Model of an ion on its second red and first blue sidebands with a Kerr term: bounds on ⟨a†a⟩

A doublet (σz = ±1, σ₊ = σ₋† = |↑⟩⟨↓|) couples to an untruncated oscillator a. In units of a's quantum,
H = a†a + σz + 0.25a†²a² + 0.6(a²σ₊ + a†²σ₋) + 0.4(a†σ₊ + aσ₋).
Enclose ⟨a†a⟩ in the lowest of the states that H connects to |0,↓⟩ (no quanta).

Bounds are rounded outwards (lower ones down, upper ones up), and pivots are rounded down. Widths come from the printed numbers.

a²σ₊ annihilates |0,↓⟩, and a†σ₊ and a†²σ₋ alternately generate |0,↓⟩, |1,↑⟩, |3,↓⟩, |4,↑⟩, |6,↓⟩, …. In this chain d(n) = ⟨n|H|n⟩ and β(n) = ⟨n−1|H|n⟩², counting sites from 0.
|3j,↓⟩: d(2j) = 3j − 1 + 0.25(3j)(3j−1) = 2.25j² + 2.25j − 1, β(2j) = 0.36(3j)(3j−1).
|3j+1,↑⟩: d(2j+1) = (3j+1) + 1 + 0.25(3j+1)(3j) = 2.25j² + 3.75j + 2, β(2j+1) = 0.16(3j+1).
Thus d = −1, 2, 3.5, 8, 12.5, 18.5, 26, 33.5, … and β = 0, 0.16, 2.16, 0.64, 10.8, 1.12, 25.92, 1.6, ….

The lowest state is a trial state for H + εa†a, whose lowest level therefore obeys E(ε) ≤ E(0) + ε⟨a†a⟩. So E(0) is needed from above, and E(±ε) from below. The state ψ = (200, −31, 10, −1) has Σψ² = 41062 and Σdψ² = −40000 + 1922 + 350 + 8 = −37720, and the links subtract 2(6200√0.16 + 310√2.16 + 10√0.64) ≥ 5887.2, so ⟨H⟩ ≤ (−37720 − 5887.2)/41062 ≤ −1.0619. Its own value of a†a, (961 + 300 + 4)/41062 ≈ 0.0308, is no bound.

For ε = 0.05, d(2j) = 2.25j² + 2.4j − 1 and d(2j+1) = 2.25j² + 3.9j + 2.05. For any weight q > 0, a link can lower the energy by at most qψ(n)² + (β/q)ψ(n−1)², by a completed square. So H ≥ diag R, with R(n) = d(n) − q(n) − β(n+1)/q(n+1) and q(0) = 0. The weights q(2j) = 1.25(3j) and q(2j+1) = 1.25(3j+1) give
R(2j) = 2.25j² + 2.4j − 1 − 1.25(3j) − 0.128 = 2.25j² − 1.35j − 1.128,
R(2j+1) = 2.25j² + 3.9j + 2.05 − 1.25(3j+1) − 0.288(3j+2) = 2.25j² − 0.714j + 0.224.
Beyond site 3, R(n) ≥ R(4) = 5.172 ≥ x = −1.0607, so there the pivots of H − x, eliminated inwards by p(n) = d(n) − x − β(n+1)/p(n+1), are at least q(n). From q(4) = 7.5, rounding down:
p(3): 9.2607 − 10.8/7.5 → 7.8207
p(2): 4.7107 − 0.64/7.8207 → 4.6288
p(1): 3.1107 − 2.16/4.6288 → 2.644
p(0): 0.0607 − 0.16/2.644 → 0.0001
All are positive, so E(0.05) ≥ −1.0607.

For ε = −0.05, d(2j) = 2.25j² + 2.1j − 1 and d(2j+1) = 2.25j² + 3.6j + 1.95. The same q gives R(2j) = 2.25j² − 1.65j − 1.128 and R(2j+1) = 2.25j² − 1.014j + 0.124. Beyond site 3, R(n) ≥ R(4) = 4.572 ≥ x = −1.0638, and from q(4) = 7.5:
p(3): 8.8638 − 10.8/7.5 → 7.4238
p(2): 4.4138 − 0.64/7.4238 → 4.3275
p(1): 3.0138 − 2.16/4.3275 → 2.5146
p(0): 0.0638 − 0.16/2.5146 → 0.0001
So E(−0.05) ≥ −1.0638.

Hence ⟨a†a⟩ ≥ (−1.0607 + 1.0619)/0.05 = 0.024 and ⟨a†a⟩ ≤ (−1.0619 + 1.0638)/0.05 = 0.038. With more digits in the energies, and ⟨a†a⟩ ≈ 0.0311 as the scale:
last site kept | ε | lower | upper | width/⟨a†a⟩
1 | ±0.1 | −0.10 | 0.15 | 8.0
1 | ±0.01 | −1.17 | 1.22 | 77
1 | ±0.001 | −11.9 | 12.0 | 768
3 | ±0.1 | 0.0288 | 0.0337 | 0.16
3 | ±0.01 | 0.0275 | 0.0347 | 0.23
3 | ±0.001 | −0.003 | 0.065 | 2.2
6 | ±0.1 | 0.0291 | 0.0333 | 0.14
6 | ±0.01 | 0.03085 | 0.03126 | 0.013
6 | ±0.001 | 0.031031 | 0.031072 | 0.0013

The curvature −E″(0) ≈ 0.041 adds about 0.041|ε| to the width at small ε, while errors in the energies are divided by |ε|. From the row with last site 6 and ε = ±0.001, 0.031031 ≤ ⟨a†a⟩ ≤ 0.031072.